One proton and nine neutrons in the 0g9/2 shell with a schematic force: bounds on the lowest T = 4 level

One proton and nine neutrons occupy one j = 9/2 orbit, a finite basis of 20 states. In MeV,
H = −2 n₀ − n₂ − 2 n₃ − 3 n₄ + 3 n₅ − 2 n₆ − 3 n₇ − n₈ − n₉,
where n_J counts the pairs of angular momentum J = 0, …, 9 (isospin 1 for even J, 0 for odd). Bound E, the lowest of the nine levels with isospin T = 4 and any total spin I.

After allowing for any numerical error, bounds are rounded outwards (lower ones down, upper ones up), and the certificate's collected terms down. Gaps and percentages come from the printed numbers.

⟨H⟩ depends only on the mean n_J ≥ 0, so minimizing it under any conditions that every state obeys bounds E from below. There are 10·9/2 = 45 pairs, so E ≥ 45·(−3) = −135. Written as a sum over pairs, T² fixes Y = n₀ + n₂ + n₄ + n₆ + n₈ at T(T + 1)/2 + 3·10·8/8 = 40. These sum rules still give −135.00, at n₄ = 40 and n₇ = 5.

The square of the rank-k multipole operator (k = 1, …, 9) can't be negative. Recoupled into pairs, it is G_k = 10 + 2 Σ R_k(J) n_J ≥ 0, with R_k(J) = −10(−1)^J{9/2 9/2 J; 9/2 9/2 k} (a 6j symbol). The isovector one (k ≥ 1) is G′_k = 30 + 2 (Σ_(J even) − 3 Σ_(J odd)) R_k(J) n_J ≥ 0. The SO(5) quasi-spin Casimir gives n₀ = [(10 − v)(16 − v)/4 + t(t + 1) − 20]/10 at seniority v and reduced isospin t. State counting allows (v, t) = (2, 1) and (2, 0), with n₀ = 1 and 4/5, so 4/5 ≤ n₀ ≤ 1.

Of these 20 inequalities the minimum violates nine. Each step imposes the violated one that raises the bound most. Only the closest runners-up are named, and bounds come from the unrounded minima.
1. G₁ = 10 − (198 n₀ + 190 n₁ + 174 n₂ + 150 n₃ + 118 n₄ + 78 n₅ + 30 n₆ − 26 n₇ − 90 n₈ − 162 n₉)/99 is −36.4 there. Imposing G₁ ≥ 0 gives E ≥ −100.39, at n₄ = 295/13, n₇ = 5 and n₈ = 225/13. In its place, G₇ (which was −9.6) would give −122.10, G₈ (which was −24) would give −126.47 and G₄ (which was −20) would give −127.87.
2. G₈ = 10 + (4862 n₀ − 2210 n₁ − 884 n₂ + 2380 n₃ − 2108 n₄ + 1156 n₅ − 425 n₆ + 103 n₇ − 15 n₈ + n₉)/2431 is −9.57 there. Imposing G₈ ≥ 0 gives E ≥ −95.90, at n₄ ≈ 5.86, n₆ ≈ 29.18, n₇ = 5 and n₈ ≈ 4.96. In its place, G₇ (which was −1.4) would give −98.20, G₄ (which was −21) would give −98.38 and n₀ ≥ 4/5 would give −98.97.
3. G₇ = 10 − (43758 n₀ − 5746 n₁ − 21216 n₂ + 11424 n₃ + 11288 n₄ − 19176 n₅ + 12597 n₆ − 4603 n₇ + 927 n₈ − 81 n₉)/21879 is −8.98 there. Imposing G₇ ≥ 0 gives E ≥ −89.20, at n₀ ≈ 2.36, n₂ ≈ 2.76, n₄ ≈ 15.92, n₇ = 5 and n₈ ≈ 18.96. In its place, G₂ (which was −25) would give −95.23.
4. Imposing n₀ ≤ 1 gives E ≥ −87.89, at n₀ = 1, n₂ ≈ 3.53, n₄ ≈ 10.18, n₆ ≈ 11.52, n₇ = 5 and n₈ ≈ 13.77. In its place, G₄ (which was −12) would give −88.17.
5. G₂ = 10 + (66 n₀ + 58 n₁ + 43 n₂ + 23 n₃ + n₄ − 19 n₅ − 32 n₆ − 32 n₇ − 12 n₈ + 36 n₉)/33 is −4.1 there. Imposing G₂ ≥ 0 gives E ≥ −86.99, at n₀ = 1, n₂ ≈ 3.08, n₃ ≈ 0.983, n₄ ≈ 12.22, n₆ ≈ 7.53, n₇ ≈ 4.02 and n₈ ≈ 16.17.
6. G₄ = 10 + (2574 n₀ + 1534 n₁ + 39 n₂ − 1041 n₃ − 1051 n₄ − 51 n₅ + 984 n₆ + 664 n₇ − 1116 n₈ + 324 n₉)/1287 is −4.87 there. Imposing G₄ ≥ 0 gives E ≥ −85.71, at n₀ = 1, n₂ ≈ 3.67, n₃ ≈ 0.545, n₄ ≈ 10.97, n₆ ≈ 10.01, n₇ ≈ 3.60, n₈ ≈ 14.35 and n₉ ≈ 0.852.
Now all 20 hold. For a certificate, subtract the conditions with rounded multipliers, collect terms, and give all 45 pairs the lowest coefficient:
H ≥ H − 0.4907 G₁ − 1.305 G₈ − 0.312 G₇ − 4.067 (1 − n₀) − 0.7348 G₂ − 0.2616 G₄ − 1.741 (Y − 40)
≥ 34.5320 − 2.6714 n₀ + 0.4428 n₁ − 2.6720 n₂ − 2.6718 n₃ − 2.6722 n₄ + 2.9260 n₅ − 2.6720 n₆ − 2.6723 n₇ − 2.6718 n₈ − 2.6722 n₉
≥ 34.5320 − 45·2.6723 ≥ −85.73. The unrounded certificate, which isn't printed, proves the stronger −85.71.
Leaving out one group at a time, the linear program falls to −99.33 without the odd-rank G_k, to −92.62 without the even-rank G_k and to −87.17 without seniority, and can spare the G′_k.

Trial states in this sector bound E from above. The best T = 4 vector in 10 determinants (20 ms), with n_J ≈ 0.80, 0.53, 4.33, 0.64, 8.46, 0.60, 11.94, 1.89, 14.47, 1.34, gives E ≤ −76.14. The best vector's excess of 9.59 MeV over −85.73 comes from the certificate's terms (multiplier times value in the unrounded state), led by 5.5983·0.604 for n₅ (35%), 3.1151·0.527 for n₁ (17%), 1.305·1.02 for G₈ (14%), 0.7348·1.30 for G₂ (10%) and 4.067·0.200 for (1 − n₀) (8%).

For O of the form a†a†a† (T1) or a†a†a (T2), the three-body terms of O†O + OO† ≥ 0 cancel, which leaves 49 matrix conditions on the n_J, of size ≤ 10. Step 6 violates 21, above all T2 at rank 1/2 and isospin 1/2. That one implies 77 n₀ + 13 n₁ + 18 n₂ + n₃ − 20 n₄ + 119 n₅ + 42 n₆ − 21 n₇ − 30 n₈ + 5 n₉ ≥ 0, where step 6 has −157, and this cut alone gives −84.74. With all 49, a minimum (uncertified) has n_J ≈ 0.81, 0.30, 4.43, 0.52, 8.88, 0.45, 11.78, 2.51, 14.10, 1.22.
conditions | E ≥ | gap | time
sum rules | −135.00 | 1635% | <1 ms
linear program | −85.71 | 266% | 2 ms
+ T1 | −80.06 | 109% | 30 ms
+ T2 | −78.80 | 74% | 70 ms
Gaps to the upper bound are shares of the 3.60 MeV of binding below −72.54, the mean energy of all T = 4 states. So −78.80 ≤ E ≤ −76.14 MeV, with the lower bound from the T2 row, whose own certificate isn't printed.

With one proton, other numbers of neutrons and the least isospin that each allows, the two lower bounds and the upper one are:
neutrons | levels | linear program | + T1, T2 | E ≤
7 | 83 | −61.16 | −54.74 | −50.21
8 | 34 | −73.63 | −66.32 | −62.21
9 | 9 | −85.71 | −78.80 | −76.14
10 | 1 | −91.58 | −90.92 | −89.19
The second difference E(8) + E(10) − 2E(9) is therefore between −4.96 and 6.20 MeV. Its sign is left open.